An interlayer exciton

The carriers' planes are d = 1 apart, so v = 1/√(r² + 1). In excitonic units the relative motion in the continuum plane has H = −½∇² + V, with V = −v. Enclose E, the second level with angular momentum m = 1.

Bounds are rounded outwards (lower ones down, upper ones up), and coefficients so as to lower each tangent and raise the parabola. Gaps and percentages come from the printed numbers.

On radial functions, with measure r dr, H = −½(d²/dr² + (1/r)d/dr) + 0.5/r² + V. Near 0, v ≈ 1 − 0.5r², and far out v ≈ 1/r − 0.5/r³. Since V ≥ −1/r, the Coulomb level with one node, n = 5/2, gives E ≥ −1²/(2·2.5²) = −2/25. V is convex in 1/r, so it lies above its tangent at r = 6.4, −0.0037 − 0.9645/r. Hence E ≥ −0.0037 − 0.9645²/(2·2.5²) ≥ −0.0782. V is concave in r², so it lies below the parabola −0.0934 + 0.0001214r² that touches at r = 16. Its frequency is ω = √0.0002428, so E ≤ −0.0934 + 4ω ≤ −0.031.

Some values, each from the unrounded v:
r | r·v | V | tangent | parabola
0.3 | 0.287 | −0.958 | −3.22 | −0.0934
1 | 0.707 | −0.707 | −0.968 | −0.0933
3 | 0.949 | −0.316 | −0.325 | −0.0923
5 | 0.981 | −0.196 | −0.197 | −0.0904
8 | 0.992 | −0.124 | −0.124 | −0.0856
10 | 0.995 | −0.0995 | −0.100 | −0.0813
20 | 0.999 | −0.0499 | −0.0519 | −0.0448
30 | 0.999 | −0.0333 | −0.0359 | 0.0159
50 | 1.00 | −0.0200 | −0.0230 | 0.210

Temple's E ≥ ⟨H⟩ − variance/(ρ − ⟨H⟩) needs a floor ρ under all but two levels of m = 1. The tangent at r = 12, with n = 7/2, gives −0.00058 − 0.9897²/(2·3.5²) ≥ −0.04056. That is used as ρ.

Lehmann's and Ritz's bounds from r (1 + αr)exp(−αr), with a geometric sequence of α chosen afresh in each row. The moments (uncertified) are Ritz's, and the variance is that of the mixture with the highest Temple bound. Gaps are relative to the binding at the best upper bound.
functions | first α | ratio | ⟨r⟩ | ⟨v⟩ | variance | lower | upper | gap/binding | seconds, given the α
2 | 0.33 | 2 | 10.1 | 0.133 | 1.9e-5 | −0.07001 | −0.06934 | 0.0096 | 0.01
3 | 0.33 | 1.5 | 10.5 | 0.127 | 6.5e-6 | −0.06966 | −0.06942 | 0.0035 | 0.01
4 | 0.4 | 1.2 | 10.3 | 0.128 | 4.2e-6 | −0.06961 | −0.06946 | 0.0022 | 0.02
6 | 0.4 | 1.3 | 10.3 | 0.128 | 4.3e-6 | −0.069529 | −0.069444 | 0.0012 | 0.02
9 | 0.3 | 1.3 | 10.4 | 0.128 | 2.6e-8 | −0.06946601 | −0.06946553 | 6.9e-6 | 0.03
13 | 0.2 | 1.3 | 10.4 | 0.128 | 3.7e-10 | −0.069465660 | −0.069465648 | 1.7e-7 | 0.04

So −0.069465660 ≤ E ≤ −0.069465648. Half of the variance comes from r < 3.5 with two functions, and from r < 29 with 13. Relative to the binding energy, the earlier lower bounds fall short of the best upper one by 15% (Coulomb) and 13% (tangent).

Varying d:
d | tangent | parabola | lower | upper
0.35 | −0.0798 | −0.0312 | −0.077178 | −0.077177
0.7 | −0.0792 | −0.0311 | −0.072914 | −0.072913
1 | −0.0782 | −0.031 | −0.069466 | −0.069465
1.4 | −0.0766 | −0.0309 | −0.065392 | −0.065390
2.8 | −0.0695 | −0.0302 | −0.054844 | −0.054842